Six spin-½ electrons on Haldane's sphere at 2l = 6 with softened Coulomb repulsion, total spin 0

N = 6 spin-½ electrons share the 7 orbitals of one Landau level on a sphere, a finite shell with l = 3. That is one flux quantum above the value 2l = N − 1 of the ferromagnetic ν = 1 state. With n_m the number of pairs of angular momentum 2l − m (spin triplets for odd m, singlets otherwise), and Haldane's pseudopotentials V_m as coefficients,
H = 0.4026 n₀ + 0.3467 n₁ + 0.3122 n₂ + 0.2901 n₃ + 0.276 n₄ + 0.2675 n₅ + 0.2636 n₆.
These are the rounded values for 1/√(r² + 4) (in units of e²/εℓ) in the n = 0 Landau level, with r the chord in magnetic lengths ℓ and radius √3. There is no neutralizing background. Bound the lowest energy E with total spin S = 0.

Bounds are rounded outwards (lower ones down, upper ones up), and the certificate's constant down. Gaps come from the printed numbers.

The 7 numbers n_m ≥ 0 sum to 15, of which S(S + 1)/2 + 3N(N − 2)/8 = 9 are triplets. Spread evenly over the pair states they give 4.92450, the mean energy of all 490 states with S = S_z = 0. The best S = 0 vector in 119 occupation states (20 ms) gives E ≤ 4.70683. Gaps to the upper bound are given as shares of the 0.21767 gained below that mean.

Minimizing ⟨H⟩ over mean n_m, under conditions that every state obeys, bounds E from below. The rank-k density multipole has the square G_k = 6 + 2 Σ R_k(m) n_m ≥ 0, where the 6j symbol in R_k(m) = 7(−1)^m{3 3 6−m; 3 3 k} makes it a polynomial in x = (6 − m)(7 − m)/24 − 1: R₁ = x, R₂ = (24 x² + x − 8)/15. The spin density gives G′_k = 18 + 2 (Σ_triplet − 3 Σ_singlet) R_k n_m ≥ 0.
With G₁ alone, the minimum 4.67276 has n₁ = 10/3, n₂ = 6 and n₃ = 17/3, where R₁ ≈ 0.250, −0.167, −0.500 and G₁ = 0.
With G₁ and G₂ alone, the minimum 4.69930 has n₁ = 5, n₂ = 6, n₃ = 1 and n₅ = 3, where R₂ ≈ −0.417, −0.500, −0.167, 0.750 and G₁ = G₂ = 0.
Each row gives the bound, and the multipole that its minimum violates most (relative to its constant term), both from unrounded n_m.
conditions | E ≥ | gap | worst multipole | time
G_k, k ≤ 1 | 4.67276 | 16% | G₂ = −4.7 | <1 ms
G_k, k ≤ 2 | 4.69930 | 3.5% | G′₄ = −1.5 | <1 ms
all G_k, G′_k | 4.69951 | 3.4% | all ≥ 0 | 1 ms
Onsager's choice, subtracting the potential's own multipole expansion, gives 4.69658 (gap 4.7%).

A rounded certificate for the full linear program subtracts
0.03963 G₁ + 0.00563 G₂ + 0.00014 G′₄ + 0.0002 (triplets − 9)
from H, leaving the constant −0.2722800 and pair energies ≥ 0.3314487. So E ≥ 15·0.3314487 − 0.2722800 ≥ 4.69945. The best trial state's excess of 0.00738 over that sits, by unrounded values, in G₂ (69%), G′₄ (20%) and n₆ (8%), with the other 3% in smaller terms. The unrounded certificate, which isn't printed, proves the stronger 4.69951.

For cubic O, O†O + OO† has no three-body part, so it constrains the n_m too. Its positivity for O = a†a†a† (T1: 13 blocks up to 2×2, 10 ms) gives 4.70386 (gap 1.4%). Adding O = a†a†a (T2: 19 blocks up to 7×7, 50 ms) gives 4.70599 (gap 0.39%). In all, 4.70599 ≤ E ≤ 4.70683, with the lower bound from the run with T2, whose own certificate isn't printed.

The mean n_m at each optimum, and the structure factor from all the unrounded n_m (uncertified):
m | x | spread evenly | linear program | + T1, T2 | best trial
0 | 0.75 | 2.79 | 0 | 0.01 | 0.03
1 | 0.25 | 4.71 | 5.10 | 6.26 | 6.28
2 | −0.17 | 1.93 | 5.71 | 2.82 | 2.76
3 | −0.50 | 3.00 | 1.13 | 2.23 | 2.21
4 | −0.75 | 1.07 | 0.29 | 2.59 | 2.61
5 | −0.92 | 1.29 | 2.77 | 0.51 | 0.51
6 | −1.00 | 0.21 | 0 | 0.57 | 0.59
G_k/6 for k = 1, …, 6, linear program: 0, 0, 0.21, 1.54, 1.46, 0.36.
+ T1, T2: 0.00, 0.13, 0.35, 0.59, 0.94, 1.33.
Best trial: 0.00, 0.15, 0.34, 0.58, 0.93, 1.34.

The same conditions, spin by spin:
S | E ≥ | E ≤
0 | 4.70599 | 4.70683
1 | 4.70486 | 4.71289
2 | 4.70396 | 4.72558
3 | 4.70815 | 4.74779
The ground state must have S = 0, 1 or 2. A Zeeman term −B S_z forces S = 3 when B > 0.04383, and can't when 0 ≤ B < 0.00044.